Bounds on the spin states of two spin-1/2 ions joined by a ligand at 105°

The cluster has four orbitals and six electrons, with model parameters in eV:
- ions A and B: orbital d₁ at ε = 1; U = 4
- ligand L: orbitals x and y at ε = −6; U = 3, J = 0.6
Each atom has Σ εᵢnᵢ + U Σ nᵢ↑nᵢ↓, plus Kanamori's (U − 5J/2)nᵢnⱼ − 2J Sᵢ·Sⱼ + J(c†ᵢ↑c†ᵢ↓cⱼ↓cⱼ↑ + h.c.) for each pair of its orbitals. The hopping −t Σσ (c†ᵢσ cⱼσ + h.c.) has t = 0.95 for A(d₁)–L(x); t = −0.95 for B(d₁)–L(x); t = 0.73 for A(d₁)–L(y) and B(d₁)–L(y).

E(S) is this finite model's lowest energy with total spin S, measured from −10 eV, the rounded minimum without hopping. Which spin is lowest, and how much of the Hilbert space does a proof need?

Bounds are rounded outwards (lower ones down, upper ones up, after a tiny safety margin that can shift even round values). Differences and percentages come from the printed numbers.

Write n(s) for an atom with n electrons and spin s. The atomic multiplets used below are
- A and B: 0(0) at 0; 1(1/2) at 1; 2(0) at 6
- L: 2(1) at −10.8; 2(0) at −9.6 and −8.4; 3(1/2) at −12; 4(0) at −12

Sort the states of spin S into classes by the multiplet on each atom, merging classes that differ by a symmetry of the bond pattern. If a state's parts have lengths xₖ, then ⟨H⟩ ≥ Σ fₖxₖ² − 2Σ τₖₗxₖxₗ, where fₖ is class k's atomic energy and τₖₗ, for l < k, is the norm of the hopping between two classes. So this comparison matrix's lowest eigenvalue bounds E(S) from below. The matrix has five classes for S = 0 and three classes for S = 1.

class | A L B | f | τ to earlier rows, S = 0 | τ to earlier rows, S = 1 | x² at the bound, S = 0 | true weight
1 | 1(1/2) 4(0) 1(1/2) | 0 | – | – | 0.862 | 0.903
2 | 2(0) 4(0) 0(0) | 4 | – | no such state | 0.016 | 0.001
3 | 2(0) 3(1/2) 1(1/2) | 5 | 1.69 to 1, 1.69 to 2 | 1.69 to 1 | 0.118 | 0.094
4 | 2(0) 2(1) 2(0) | 11.2 | no such state | 1.69 to 3 | – | –
5 | 2(0) 2(0) 2(0) | 12.4 | 1.69 to 3 | no such state | 0.002 | 0.002
6 | 2(0) 2(0) 2(0) | 13.6 | 1.69 to 3 | no such state | 0.002 | 0.0001

With their entries unrounded, the matrices' lowest eigenvalues are at least −0.6264 and −0.5420. Next, keep all states below a cut in f. Alone they give an upper bound. Keeping their coupling to the rest, whose own block is replaced by floors from its comparison matrix, gives a lower bound. For S = 0 the cuts keep 1 and 7 of 10 states. The last row is a verified diagonalization, and the others took 0.05 s in all.

method | E(0) | E(1)
classes by charge alone | ≥ −0.6096 | ≥ −0.5420
classes by multiplet | ≥ −0.6264 | ≥ −0.5420
cut at 1 eV | [−0.627, 0.001] | [−0.542, 0.001]
cut at 6 eV | [−0.5459, −0.5241] | [−0.5405, −0.5200]
all states | [−0.54582, −0.54581] | [−0.54049, −0.54048]

For S = 0 the multiplet bound misses the last row's upper end by 0.08059 eV, or 15% of |E(0)|, which measures the gain from hopping. Making the true state's couplings between classes all negative changes nothing, so the slack comes from its parts not attaining the norms and floors. Finer classes needn't help: for S = 0, splitting the charge classes by multiplet lowers the bound. The ground state is a singlet, and the triplet is 5.32 to 5.34 meV higher. Given its upper bound, the rows down to classes by charge alone already exclude the other spin shown.

With every hopping scaled, the bound by multiplet and a numerical eigenvector give these brackets.

factor | E(0) | E(1) | width/|E(0)|
0.25 | [−0.03615, −0.03576] | [−0.03575, −0.03573] | 1.1%
0.5 | [−0.1476, −0.1415] | [−0.14134, −0.14122] | 4.3%
1.5 | [−1.470, −1.166] | [−1.1483, −1.1429] | 26%
2 | [−2.611, −1.953] | [−1.905, −1.892] | 34%